Two bosons in a box with a barrier, in one dimension

Two bosons (ħ = m = 1) move in the continuum between hard walls at x = ±8, in the potential v(x) = 0.5χ[−0.5, 0.5], where χ is 1 on its interval and 0 elsewhere. They have the softened dipolar repulsion w(r) = 0.5/(r² + 0.5625)^(3/2). E is the lowest level, and E′ the second level.

Bounds, including those on one-particle levels and Onsager's cost, are rounded outwards (lower ones down, upper ones up). Tabulated gaps come from the printed numbers.

The lowest one-particle levels are:
orbital | free wavenumber | energy to first order in v | certified at least
1 | (1/16)π | 0.0193 + 0.0623 | 0.0542
2 | (1/8)π | 0.0771 + 0.0008 | 0.0778
3 | (3/16)π | 0.1735 + 0.0607 | 0.2292
4 | (1/4)π | 0.3084 + 0.0031 | 0.3112
Dropping w gives E ≥ 2 × 0.0542 = 0.1084.

Onsager: w is positive definite, so the two particles with countercharges 0.2 and 0.2 at −3.75 and 3.75 have energy ≥ 0, self-terms included. In place of their repulsion, v gains 0.2w(|x + 3.75|) + 0.2w(|x − 3.75|), at a cost of ½(2 + 0.2² + 0.2²)w(0) + 0.04w(7.5) ≤ 1.233. The new levels give E ≥ 2 × 0.114 − 1.233 = −1.005, worse than dropping w.

A preliminary trial state gives E ≤ 0.14. Bazley's inequality w ≥ P[P(w + c)⁻¹P]⁻¹P − c holds for any projection P and shift c > 0. If P keeps the orbital products with energy under the cutoff 0.14 + c, all others stay at or above 0.14, and a finite matrix gives the bound. For the orbitals (1,1) alone, ⟨w⟩ ≈ 0.139 would become 1/2.776 − 0.3 ≈ 0.060 at c = 0.3. The cutoff 0.44 keeps seven states and gives 0.132. The best trial state's main configurations in the first eight orbitals have these uncertified weights.
orbitals | energy | in that matrix's lowest state | in the best trial state
(1,1) | 2 × 0.0542 = 0.1084 | 0.6687 | 0.6353
(2,2) | 2 × 0.0778 = 0.1556 | 0.3246 | 0.3531
(1,3) | 0.0542 + 0.2292 = 0.2834 | 0.0057 | 0.0077
(3,3) | 2 × 0.2292 = 0.4584 | left out | 0.0018
(2,4) | 0.0778 + 0.3112 = 0.3890 | 0.0010 | 0.0013
(4,4) | 2 × 0.3112 = 0.6224 | left out | 0.0004
all others | – | under 0.0005 | 0.0004

Rayleigh–Ritz gives upper bounds, and gaps are relative to w's effect, 0.0255.
c | cutoff | states | lower | upper | gap | time
0.3 | 0.44 | 7 | 0.1327 | 0.1356 | 11% | 30 ms
1 | 1.14 | 21 | 0.13366 | 0.13406 | 1.6% | 30 ms
3 | 3.14 | 61 | 0.133832 | 0.133897 | 0.25% | 30 ms
10 | 10.14 | 202 | 0.1338524 | 0.1338567 | 0.017% | 60 ms
At the fixed cutoff 3.14, c = 0.15 gives 0.133429, c = 1.5 gives 0.133783, c = 3 gives 0.133832 and c = 3.3 gives only the omitted states' 3.14 − 3.3 = −0.16. Altogether 0.1338524 ≤ E ≤ 0.1338567. Even without w, the enclosures of the orbital energies would leave a gap of 3.5×10⁻⁶.

The same method encloses the other states.
state | bound without w | main orbitals and weight | lower | upper | minus E
second level | 0.1320 | (1,2), 64% | 0.2744221 | 0.2744286 | [0.1405654, 0.1405762]
third level | 0.1556 | (2,2), 44% | 0.2934929 | 0.2934982 | [0.1596362, 0.1596458]

Other repulsions give:
w | E | E′ − E
0.05/(r² + 0.5625)^(3/2) | [0.11857, 0.11858] | [0.03929, 0.03931]
0.125/(r² + 0.5625)^(3/2) | [0.12526, 0.12527] | [0.06551, 0.06553]
0.25/(r² + 0.5625)^(3/2) | [0.12985, 0.12986] | [0.10163, 0.10166]
0.75/(r² + 0.5625)^(3/2) | [0.13621, 0.13622] | [0.15607, 0.15609]